The scattering length of the finite-range potential 1 + r² in the s wave, bounded by its Born series

In the continuum in three dimensions, H = −∇² + g v(r) (ħ = 1, mass ½), with v(r) = 1 + r² for r < 1 and v = 0 beyond. At zero energy and ℓ = 0 the radial function R approaches 1 − a/r. How tightly do N Born terms confine a at g = 10 and g = −1.28, and what changes with ℓ = 1?

Bounds are rounded outwards (lower ones down, upper ones up), as is the limit on the eigenvalues x, but coefficients in formulas go to the nearest. Percentages, except shares of μ, come from the printed numbers.

Expand R = Σ(−g)ⁿfₙ from the free solution f₀ = 1. Later orders are bounded and solve −fₙ₊₁″ − 2fₙ₊₁′/r = v fₙ with fₙ₊₁′(1) = −fₙ₊₁(1). Then a = m₀g − m₁g² + m₂g³ − …, with mₙ = fₙ₊₁(1).

v f₀ = 1 + r²
f₁ = 3/4 − r²/6 − r⁴/20
m₀ = 8/15 ≈ 0.5333333
v f₁ = 3/4 + 7r²/12 − 13r⁴/60 − r⁶/20
f₂ = 689/1440 − r²/8 − 7r⁴/240 + 13r⁶/2520 + r⁸/1440
m₁ = 104/315 ≈ 0.3301587
v f₂ = 689/1440 + 509r²/1440 − 37r⁴/240 − 121r⁶/5040 + 59r⁸/10080 + r¹⁰/1440
f₃ = 181169/604800 − 689r²/8640 − 509r⁴/28800 + 37r⁶/10080 + 121r⁸/362880 − 59r¹⁰/1108800 − r¹²/224640
m₂ = 417728/2027025 ≈ 0.2060794
m₃ ≈ 0.1287205, m₄ ≈ 0.08040608, m₅ ≈ 0.05022646

These are moments of a positive measure μ on the eigenvalues x of the Birman–Schwinger kernel K = √v (−∇²)⁻¹ √v, and a = ∫ g dμ/(1 + gx). Here Tr K = 3/4 = 0.75, which exceeds each x, so 0 < x < 1/1.33. For g > −1.33, Jensen's inequality for dμ shows that (8g/15)/(1 + 13g/21) is below a for repulsion and above it for attraction. For x dμ it gives a ≤ 8g/15 − (104g²/315)/(1 + 52216g/83655). For (1 − 1.33x)dμ, whose mean is (m₁ − 1.33m₂)/(m₀ − 1.33m₁) ≈ 0.595116, it gives a ≥ (401687g/888854)/(1 + 0.595116g) + 0.0814177g/(1 + 100g/133). With m₀m₂ − m₁² = 192448/212837625, m₀m₃ − m₁m₂ ≈ 0.00061205 and m₁m₃ − m₂² ≈ 0.000029505, the two-point Gauss rule sharpens the first formula to (8g/15 + 0.0308513g²)/(1 + 519032g/766785 + 0.0326307g²). Decimals are shown rounded, while these formulas, the Born sums and the bounds use unrounded ones. The tables use such rules for N moments, fixing nodes at the ends of the range as needed (Radau, Lobatto), and gaps are relative to a as found by direct integration.

At g = 10 the series diverges, its radius being below m₀/m₁ ≈ 1.615:
N | Born sum | lower | upper | gap
1 | 5.333 | 0.626 | 5.34 | 617%
2 | −27.68 | 0.741 | 1.458 | 94%
3 | 178.4 | 0.745 | 0.775 | 3.9%
4 | −1109 | 0.76309 | 0.7723 | 1.2%
5 | 6932 | 0.76313 | 0.763466 | 0.044%
6 | −43290 | 0.7634120 | 0.763458 | 0.0060%
Direct integration (uncertified) gives 0.7634135, so the upper bound has 96% of the slack at N = 4. The hard sphere's a ≤ 1 beats the upper bound up to N = 2.

At g = −1.28 the sector has no bound state, since 1.28 < 1.33:
N | Born sum | lower | upper | gap
1 | −0.6827 | −18.2 | −0.68 | 518%
2 | −1.224 | −15.1 | −3.288 | 350%
3 | −1.656 | −5.21 | −3.3732 | 54%
4 | −2.001 | −3.53 | −3.379631 | 4.4%
5 | −2.278 | −3.3809 | −3.3796781 | 0.036%
6 | −2.498 | −3.379706 | −3.379679160 | 0.00079%
Direct integration (uncertified) gives −3.379679165, so the four-term sum misses by 41% and the Gauss rule by 0.0014%.

With ℓ = 1, R approaches r − a/r², R/r = Σ(−g)ⁿfₙ, f₀ = 1 and −fₙ₊₁″ − 4fₙ₊₁′/r = v fₙ with fₙ₊₁′(1) = −3fₙ₊₁(1):
v f₀ = 1 + r²
f₁ = 1/4 − r²/10 − r⁴/28
m₀ = 4/35 ≈ 0.1142857
v f₁ = 1/4 + 3r²/20 − 19r⁴/140 − r⁶/28
f₂ = 13/288 − r²/40 − 3r⁴/560 + 19r⁶/7560 + r⁸/2464
m₁ = 184/10395 ≈ 0.01770082
v f₂ = 13/288 + 29r²/1440 − 17r⁴/560 − 43r⁶/15120 + 971r⁸/332640 + r¹⁰/2464
f₃ = 1513/201600 − 13r²/2880 − 29r⁴/40320 + 17r⁶/30240 + 43r⁸/1330560 − 971r¹⁰/43243200 − r¹²/443520
m₂ = 128/45045 ≈ 0.002841603
m₃ ≈ 0.0004591213
Now Tr K = 1/4 = 0.25 and Tr K² = 1/36 ≈ 0.027778, so 0 < x < 1/5.9. For g > −5.9, 0.0223994g/(1 + 79g/832) + 0.0918863g/(1 + 10g/59) ≤ a ≤ 4g/35 − (184g²/10395)/(1 + 48g/299). At g = 10 that is 0.4558 ≤ a ≤ 0.4635, around the integrated 0.460184, a gap of 1.7% instead of 3.9%. The Gauss rule (4g/35 + 0.00400885g²)/(1 + 0.189960g + 0.00455733g²) gives a ≥ 0.460086. Numerically, the largest x is 1/6.179 instead of 1/1.601, and its share of μ 95% instead of 99%.